43 particles with the logarithmic repulsion −ln r in a periodic 2D cell

43 identical classical particles lie in a periodic cell of area 43, which is a 1 : √3 rectangle. They and their images interact by v(r) = −ln r, in a uniform neutralizing background. Enclose e₀, the least value of the energy per particle e.

Bounds, including those on the frustration, are rounded outwards (lower ones down, upper ones up). Gaps come from the printed bounds.

The edges are 4.983, 8.63, and the wave exp(2πik·x) with indices (n₁ n₂) has k² = q/74.478, where q = 3n₁² + n₂². Take Ewald's split v = s + w with s = ½E₁(πr²), and let a hat denote the Fourier transform. Then e = b + ½ Σ s(r) + ½ Σ m ŵ(k). The first sum is over a particle's partners and images, averaged over particles, and the second over k ≠ 0, with m = |Σ exp(2πik·x)|²/1849. The constant is b = [−ŝ(0) − w(0)]/2 = −0.680486. Both sums are nonnegative, so e₀ ≥ −0.6805.

A Bravais lattice fits if its reciprocal basis has integer indices with determinant ±43. The best found are:
basis | q | first three r (partners) | ½ Σ s | ½ Σ m ŵ | e, at most
(5 2) (1 9) | 79, 84 | 1.03 (2), 1.062 (2), 1.141 (2) | 0.00929 | 0.01149 | −0.65970
(5 −1) (3 8) | 76, 91 | 1.01 (2), 1.105 (2), 1.117 (2) | 0.00941 | 0.01165 | −0.65942
(4 5) (3 −7) | 73, 76 | 0.99 (2), 1.01 (2), 1.405 (2) | 0.01119 | 0.01409 | −0.65520
(1 8) (5 −3) | 67, 84 | 0.948 (2), 1.062 (2), 1.336 (2) | 0.011785 | 0.014945 | −0.65375
None of 304 numerical descents beats the first.

Following Delsarte and Yudin, move a function g(x) = Σ g_k cos(2πk·x)/43 from the first sum to the second. Both stay nonnegative if g lies below s summed over images and g_k ≥ −ŵ(k), and the bound rises by [g₀ − g(0)]/2. Linear programs find g, and Taylor bounds on boxes prove the inequality. Gaps are relative to the 0.0208 between b and the upper bound. Unused waves have g_k = 0, so their ½ Σ m ŵ is dropped, which is listed for the best trial on the same scale. The relaxed (dual) optimum can give an unused wave an impossible m ≤ −0.002, and the first with k² < 5.5 is named.
q up to | waves | lower bound | gap | dropped | violated | seconds
25 | 42 | −0.6790 | 93% | 55% | m(3 0) = −0.47 | 0.1
49 | 90 | −0.6736 | 67% | 55% | m(1 7) = −0.26 | 0.3
81 | 148 | −0.6718 | 58% | 29% | m(6 1) = −0.088 | 0.3
163 | 298 | −0.66055 | 4.1% | under 0.1% | m(0 13) = −0.10 | 0.4
247 | 452 | −0.66038 | 3.3% | under 0.1% | m(1 16) = −0.041 | 1.3
373 | 688 | −0.66036 | 3.2% | under 0.1% | m(10 9) = −0.0048 | 4.3
So −0.66036 ≤ e₀ ≤ −0.65970.

Some waves of the best certificate, with m averaged over those related by symmetry (uncertified; 0 means zero within the solvers' tolerance):
indices | number | q | k | ŵ | ŵ + g_k | m, relaxed | m, trial
(0 1) | 2 | 1 | 0.116 | 11.4 | 11.4 | 0 | 0
(1 0) | 2 | 3 | 0.201 | 3.48 | 3.49 | 0 | 0
(0 2) | 2 | 4 | 0.232 | 2.50 | 2.51 | 0 | 0
(0 8) | 2 | 64 | 0.927 | 0.0125 | 0.00393 | 0 | 0
(4 4) | 4 | 64 | 0.927 | 0.0125 | 0.00396 | 0 | 0
(1 8) | 4 | 67 | 0.948 | 0.0105 | 0.00309 | 0 | 0
(4 5) | 4 | 73 | 0.990 | 0.00747 | 0.0011 | 0 | 0
(5 0) | 2 | 75 | 1.003 | 0.00668 | 1.8×10⁻⁵ | 0 | 0
(2 8) | 4 | 76 | 1.010 | 0.00632 | 0.00066 | 0 | 0
(3 7) | 4 | 76 | 1.010 | 0.00632 | 0.00063 | 0 | 0
(5 1) | 4 | 76 | 1.010 | 0.00632 | 5.8×10⁻⁶ | 0 | 0
(5 2) | 4 | 79 | 1.030 | 0.00536 | 0 | 0.0054 | 0.50
(0 9) | 2 | 81 | 1.043 | 0.00480 | 0 | 0.037 | 0
(1 9) | 4 | 84 | 1.062 | 0.00408 | 0 | 0.36 | 0.50
(4 6) | 4 | 84 | 1.062 | 0.00408 | 0 | 0.40 | 0
(5 3) | 4 | 84 | 1.062 | 0.00408 | 0 | 0.37 | 0
(3 8) | 4 | 91 | 1.105 | 0.00280 | 0 | 0.055 | 0
(5 4) | 4 | 91 | 1.105 | 0.00280 | 0 | 0.13 | 0
(2 9) | 4 | 93 | 1.117 | 0.00252 | 0 | 0.028 | 0
(4 7) | 4 | 97 | 1.141 | 0.00204 | 0 | 0.012 | 0.50
(6 11) | 4 | 229 | 1.753 | 3.30×10⁻⁶ | 4.8×10⁻⁵ | 0 | 0.50
Over all waves, and from unrounded values, the trial's ½ Σ (ŵ + g_k) m is 12% of the gap, with 7% from (6 11), and its pairs' s − g is the rest.

The infinite triangular crystal has e = −0.660559. This cell provably frustrates it, by between 0.00019 and 0.00086 per particle.